Cluster expansion of a lattice gas on the stacked honeycomb lattice: how to share the energy among clusters

The infinite stacked honeycomb lattice consists of the integer points (x, y, z) with x − y not divisible by 3, with metric R² = x² + xy + y² + 2z². Each site has an occupation n = 0 or 1, and H = Σ V nᵢnⱼ + Σ W nᵢnⱼnₖ − Σ μ nᵢ, counting each pair once, with couplings labelled by symmetry class. W₁ acts on every image of the triangle (1,0,0), (2,0,0), (0,1,0) (3 per site). W₂ acts on every image of the right triangle (1,0,0), (0,1,0), (1,0,1) (6 per site).

class | R² | example | pairs per site
1 | 1 | (1,0,0) to (0,1,0) | 3/2
2 | 2 | (1,0,0) to (1,0,1) | 1
3 | 3 | (0,1,0) to (1,0,1), Δz = ±1 | 3

Bound the ground-state energy per site, E₀, for (V₁, V₂, V₃, W₁, W₂, μ) = (−3, −1, 1, 1, 1, 16), (3, 2, 1, 1, 1, 3) and (3, −1, 1, −1, 1, 13).

With spatial averages θ = ⟨n⟩, P = ⟨nᵢnⱼ⟩ and T = ⟨nᵢnⱼnₖ⟩, the energy per site is E = (3/2)V₁P₁ + V₂P₂ + 3V₃P₃ + 3W₁T₁ + 6W₂T₂ − μθ. If a cluster's energy ε averages to E over its symmetry images, then E₀ ≥ min ε. Equal shares divide each coefficient by the number of such terms in the cluster. Optimized shares, from a linear program, move weight between terms that are congruent under the lattice's symmetries. Consistent marginals also allow differences of congruent products that are not in H, which average to zero too. Every bound is checked exactly on all states. The clusters need not be nested, and a site's letter also stands for its value.

sites | cluster | terms in θ, P₁, P₂, P₃, T₁, T₂ | states up to symmetry
6 | a (1,0,−1), b (1,−1,0), c (1,0,0), d (2,0,0), e (0,1,0), f (1,0,1) | 6, 3, 2, 6, 3, 6 | 24
8 | a (1,−1,0), b (1,0,0), c (2,0,0), d (0,1,0), e (1,−1,1), f (1,0,1), g (2,0,1), k (0,1,1) | 8, 6, 4, 6, 6, 12 | 46
9 | a (1,−1,0), b (1,0,0), c (2,0,0), d (0,1,0), e (1,0,1), f (1,−1,2), g (1,0,2), k (2,0,2), l (0,1,2) | 9, 6, 2, 6, 6, 6 | 92
12 | a (1,0,0), b (2,0,0), c (0,1,0), d (2,1,0), e (0,2,0), f (1,2,0), g (1,0,1), k (2,0,1), l (0,1,1), m (2,1,1), o (0,2,1), p (1,2,1) | 12, 12, 6, 12, 12, 24 | 237

The 6-site cluster can be checked by hand. The table below lists its states up to symmetry, with their sums of the terms in θ, P₁, P₂, P₃, T₁, T₂, and their energies.
For (−3, −1, 1, 1, 1, 16), equal shares for (θ, P₁, P₂, P₃, T₁, T₂) are (−8/3, −3/2, −1/2, 1/2, 1, 1), which gives ε₁ ≥ −73/6. Adding −(29/42)(a + f) + (13/42)(b + d + e) + (19/42)c, which averages to 0, gives ε₁′ ≥ −151/14.
For (3, 2, 1, 1, 1, 3), equal shares are (−1/2, 3/2, 1, 1/2, 1, 1), which gives ε₂ ≥ −3/2. Adding (1/6)(b + d + e) − (1/2)c, which averages to 0, gives ε₂′ ≥ −1.
For (3, −1, 1, −1, 1, 13), equal shares are (−13/6, 3/2, −1/2, 1/2, −1, 1), which gives ε₃ ≥ −47/6. Adding (1/6)(a + f) − (1/3)c, which averages to 0, gives ε₃′ ≥ −15/2.

abcdef | sums of its terms | 6ε₁ | 14ε₁′ | 2ε₂ | 6ε₂′ | 6ε₃ | 6ε₃′
000000 | 0, 0, 0, 0, 0, 0 | 0 | 0 | 0 | 0 | 0 | 0
000001 | 1, 0, 0, 0, 0, 0 | −16 | −47 | −1 | −3 | −13 | −12
000010 | 1, 0, 0, 0, 0, 0 | −16 | −33 | −1 | −2 | −13 | −13
000011 | 2, 0, 0, 1, 0, 0 | −29 | −73 | −1 | −2 | −23 | −22
000110 | 2, 0, 0, 0, 0, 0 | −32 | −66 | −2 | −4 | −26 | −26
000111 | 3, 0, 0, 2, 0, 0 | −42 | −99 | −1 | −1 | −33 | −32
001000 | 1, 0, 0, 0, 0, 0 | −16 | −31 | −1 | −6 | −13 | −15
001001 | 2, 0, 1, 0, 0, 0 | −35 | −85 | 0 | −3 | −29 | −30
001010 | 2, 1, 0, 0, 0, 0 | −41 | −85 | 1 | 1 | −17 | −19
001011 | 3, 1, 1, 1, 0, 1 | −51 | −118 | 5 | 13 | −24 | −25
001110 | 3, 2, 0, 0, 1, 0 | −60 | −125 | 5 | 14 | −27 | −29
001111 | 4, 2, 1, 2, 1, 2 | −61 | −137 | 12 | 35 | −25 | −26
010110 | 3, 0, 0, 0, 0, 0 | −48 | −99 | −3 | −6 | −39 | −39
010111 | 4, 0, 0, 3, 0, 0 | −55 | −125 | −1 | 0 | −43 | −42
011110 | 4, 3, 0, 0, 3, 0 | −73 | −151 | 11 | 33 | −43 | −45
011111 | 5, 3, 1, 3, 3, 3 | −65 | −142 | 21 | 63 | −32 | −33
100001 | 2, 0, 0, 0, 0, 0 | −32 | −94 | −2 | −6 | −26 | −24
100011 | 3, 0, 0, 2, 0, 0 | −42 | −113 | −1 | −2 | −33 | −31
100111 | 4, 0, 0, 4, 0, 0 | −52 | −132 | 0 | 2 | −40 | −38
101001 | 3, 0, 2, 0, 0, 0 | −54 | −139 | 1 | 0 | −45 | −45
101011 | 4, 1, 2, 2, 0, 2 | −61 | −151 | 9 | 25 | −31 | −31
101111 | 5, 2, 2, 4, 1, 4 | −62 | −149 | 19 | 56 | −23 | −23
110111 | 5, 0, 0, 6, 0, 0 | −62 | −151 | 1 | 6 | −47 | −45
111111 | 6, 3, 2, 6, 3, 6 | −57 | −133 | 31 | 93 | −21 | −21

For (−3, −1, 1, 1, 1, 16), take vacancies only where x − y + 3z ≡ 1 mod 6 (4-site cell, space group Imm2). Its moments (θ, P₁, P₂, P₃, T₁, T₂) are (3/4, 1/2, 1/2, 1/2, 1/3, 1/4), so E₀ ≤ −43/4. The table gives a lowest state of each cluster under equal shares, and its lower bounds. Gaps, in brackets, are relative to the ordering energy (a uniformly random configuration’s energy minus this one’s), −15/2 + 43/4 = 13/4. Consistent marginals gain nothing over optimized shares on these clusters. An entry “same” repeats the bound to its left.

sites | lowest state | equal | optimized
6 | 011110 | −73/6 (44%) | −151/14 (1.1%)
8 | 10111011 | −51/4 (62%) | −43/4
9 | 111101111 | −283/18 (153%) | −151/14 (1.1%)
12 | 011011111101 | −43/4 | same

So E₀ = −43/4. On 6 sites equal shares pick 011110, which, averaged over the cluster's symmetries, gives ⟨b⟩ = 1 but ⟨a⟩ = 0, although these are congruent.

For (3, 2, 1, 1, 1, 3), take particles only where 2x − 2y + 3z ≡ 2 mod 6 (4-site cell, space group P-6m2). Its moments are (1/4, 0, 0, 0, 0, 0), so E₀ ≤ −3/4. Gaps, in brackets, are relative to the ordering energy, 2 + 3/4 = 11/4. Consistent marginals gain nothing over optimized shares on these clusters.

sites | lowest state | equal | optimized
6 | 010110 | −3/2 (27%) | −1 (9.1%)
8 | 00001011 | −9/8 (14%) | −3/4
9 | 101101011 | −2 (45%) | −1 (9.1%)
12 | 000000011001 | −3/4 | same

So E₀ = −3/4.

For (3, −1, 1, −1, 1, 13), take particles only where x − y ≡ 1 mod 3 (2-site cell, space group P-6m2). Its moments are (1/2, 0, 1/2, 0, 0, 0), so E₀ ≤ −7. Gaps, in brackets, are relative to the ordering energy, −9/2 + 7 = 5/2. Consistent marginals gain nothing over optimized shares on these clusters.

sites | lowest state | equal | optimized
6 | 110111 | −47/6 (33%) | −15/2 (20%)
8 | 10111011 | −21/2 (140%) | −7
9 | 111101111 | −181/18 (122%) | −15/2 (20%)
12 | 011001011001 | −7 | same

So E₀ = −7. On 6 sites equal shares pick 110111, which gives ⟨c⟩ = 0 but ⟨a⟩ = 1.

The linear programs for the two largest clusters took 0.07 s on 9 sites and 0.08 s on 12 sites.